A ground-state bootstrap for a spin-½ chain with XYY, YYX and Z terms

Each site n ∈ ℤ has a spin ½, with Pauli matrices Xₙ, Yₙ, Zₙ, and

H = Σₙ [−XₙYₙ₊₁Yₙ₊₂ − YₙYₙ₊₁Xₙ₊₂ + 0.5 Zₙ].

Without a trial state, bound ⟨YₙYₙ₊₁Xₙ₊₂⟩ and the energy per site, e, in every translation-invariant ground state.

Bounds are rounded outwards (lower ones down, upper ones up). Widths and percentages come from the printed bounds.

A ground state is stationary and no local operator A can lower its energy, so ⟨[H, A]⟩ = 0 and ⟨A†[H, A]⟩ ≥ 0. Here

[H, Xₙ] = 2i(0.5Yₙ + Xₙ₋₂Yₙ₋₁Zₙ + Xₙ₋₁ZₙYₙ₊₁ + Yₙ₋₁ZₙXₙ₊₁ + ZₙYₙ₊₁Xₙ₊₂),
[H, Yₙ] = 2i(−0.5Xₙ − Yₙ₋₂Yₙ₋₁Zₙ − ZₙYₙ₊₁Yₙ₊₂),
[H, Zₙ] = 2i(−Xₙ₋₂Yₙ₋₁Xₙ + Yₙ₋₂Yₙ₋₁Yₙ − Xₙ₋₁XₙYₙ₊₁ − Yₙ₋₁XₙXₙ₊₁ − XₙYₙ₊₁Xₙ₊₂ + YₙYₙ₊₁Yₙ₊₂).

A semidefinite program over locally translation-invariant density matrices on four spins gives only ⟨YₙYₙ₊₁Xₙ₊₂⟩ ≥ −0.708. Each line adds one equation, or the real part of one inequality, rescaled and with its strings translated to the origin. It was picked for its gain and brevity, from up to 12 violated ones tried at that step. Its value at the previous optimum and the program's new bound follow.
- A = 3Y₁X₂ − iY₁Y₂: ⟨10Z₁ + 3Z₁Z₂ − 11X₁Y₂Y₃ − 29Y₁Y₂X₃ − 6Y₁Y₂X₃Z₄⟩ ≤ −3 (was 21.09), and now ⟨YₙYₙ₊₁Xₙ₊₂⟩ ≥ −0.350.
- A = X₁ − 2iY₁ + 2iY₁Z₂: ⟨5Z₁ − 8Z₁Z₂ − 16X₁X₂X₃ − 28X₁Y₂Y₃ + 8Y₁X₂Y₃ − 44Y₁Y₂X₃ + 16Y₁Y₂X₃Z₄⟩ ≤ −4 (was 6.48), and now ⟨YₙYₙ₊₁Xₙ₊₂⟩ ≥ −0.299.
- A = 3Z₁X₂ − iZ₁Y₂: ⟨5Z₁ − 13X₁Y₂Y₃ − 29Y₁Y₂X₃ − 6X₁Y₂Y₃Z₄ − 6Y₁Y₂X₃Z₄⟩ ≤ −3 (was 0.62), and now ⟨YₙYₙ₊₁Xₙ₊₂⟩ ≥ −0.275.
- A = X₁X₂ − 3iY₁X₂: ⟨10Z₁ + 3Z₁Z₂ − 11X₁Y₂Y₃ − 29Y₁Y₂X₃ − 6Z₁Y₂Y₃X₄⟩ ≤ −3 (was −0.03), and now ⟨YₙYₙ₊₁Xₙ₊₂⟩ ≥ −0.271.

Starting afresh from e ≤ 1.461:
- A = Y₁X₂ − 2iY₁Y₂: ⟨5Z₁ + 2Z₁Z₂ − 9X₁Y₂Y₃ − 11Y₁Y₂X₃ − 4Y₁Y₂X₃Z₄⟩ ≤ −2 (was 15.34), and now e ≤ 0.272.
- A = X₁ − 2iY₁ + iY₁Z₂: ⟨Z₁ − Z₁Z₂ − 2X₁X₂X₃ − 4X₁Y₂Y₃ + Y₁X₂Y₃ − 5Y₁Y₂X₃ + 2Y₁Y₂X₃Z₄⟩ ≤ −1 (was 3.69), and now e ≤ 0.030.
- A = 2X₂ − 2iY₂ − iZ₁Y₂: ⟨13Z₁ + 4Z₁Z₂ + 16X₁X₂X₃ − 32X₁Y₂Y₃ − 8Y₁X₂Y₃ − 28Y₁Y₂X₃ − 8Z₁X₂Y₃Y₄⟩ ≤ −8 (was 15.86), and now e ≤ −0.124.
No short condition was found that clearly improves ⟨YₙYₙ₊₁Xₙ₊₂⟩ ≤ 0.708.

The state may be averaged over complex conjugation and over the Pauli strings that commute with H, which settles many equations. With the remaining ones that fit the window (for single strings A within it), and the inequalities of all A on k adjacent spins, the bounds are as follows. Widths are those of e, relative to the estimate |e| ≈ 1.16676 from the trial state below.

spins | k | equations | ⟨YₙYₙ₊₁Xₙ₊₂⟩ | e | width / |e| | time
3 | 1 | 0 | −0.659 to 1 | −2.062 to −0.255 | 155% | 0.07 s
4 | 2 | 0 | −0.227 to 0.708 | −1.461 to −0.314 | 98% | 0.09 s
5 | 3 | 4 | 0.166 to 0.574 | −1.259 to −0.614 | 55% | 0.3 s
6 | 4 | 22 | 0.289 to 0.563 | −1.259 to −0.775 | 41% | 6 s

A matrix-product state of bond dimension 32 has ⟨YₙYₙ₊₁Xₙ₊₂⟩ = 0.4520 and proves e ≤ −1.16676. On six spins:

conditions | ⟨YₙYₙ₊₁Xₙ₊₂⟩
equations only | −0.572 to 0.572
equations, k = 1 | −0.263 to 0.572
equations, k = 2 | −0.163 to 0.572
equations, k = 3 | 0.185 to 0.572
equations, k = 4 | 0.289 to 0.563
e ≤ −1.16676 only | 0.405 to 0.578
equations, k = 4, e ≤ −1.16676 | 0.433 to 0.557

The interval from commutators, of width 0.274, is 1.6 times wider than the one from the trial energy, of width 0.173. On six spins positivity alone gives e ≥ −1.259, and commutators add nothing to these digits. Without a trial state, the best bounds are 0.289 ≤ ⟨YₙYₙ₊₁Xₙ₊₂⟩ ≤ 0.563 and −1.259 ≤ e ≤ −0.775. They come from the first table's row for six spins. The programs' certificates are not printed.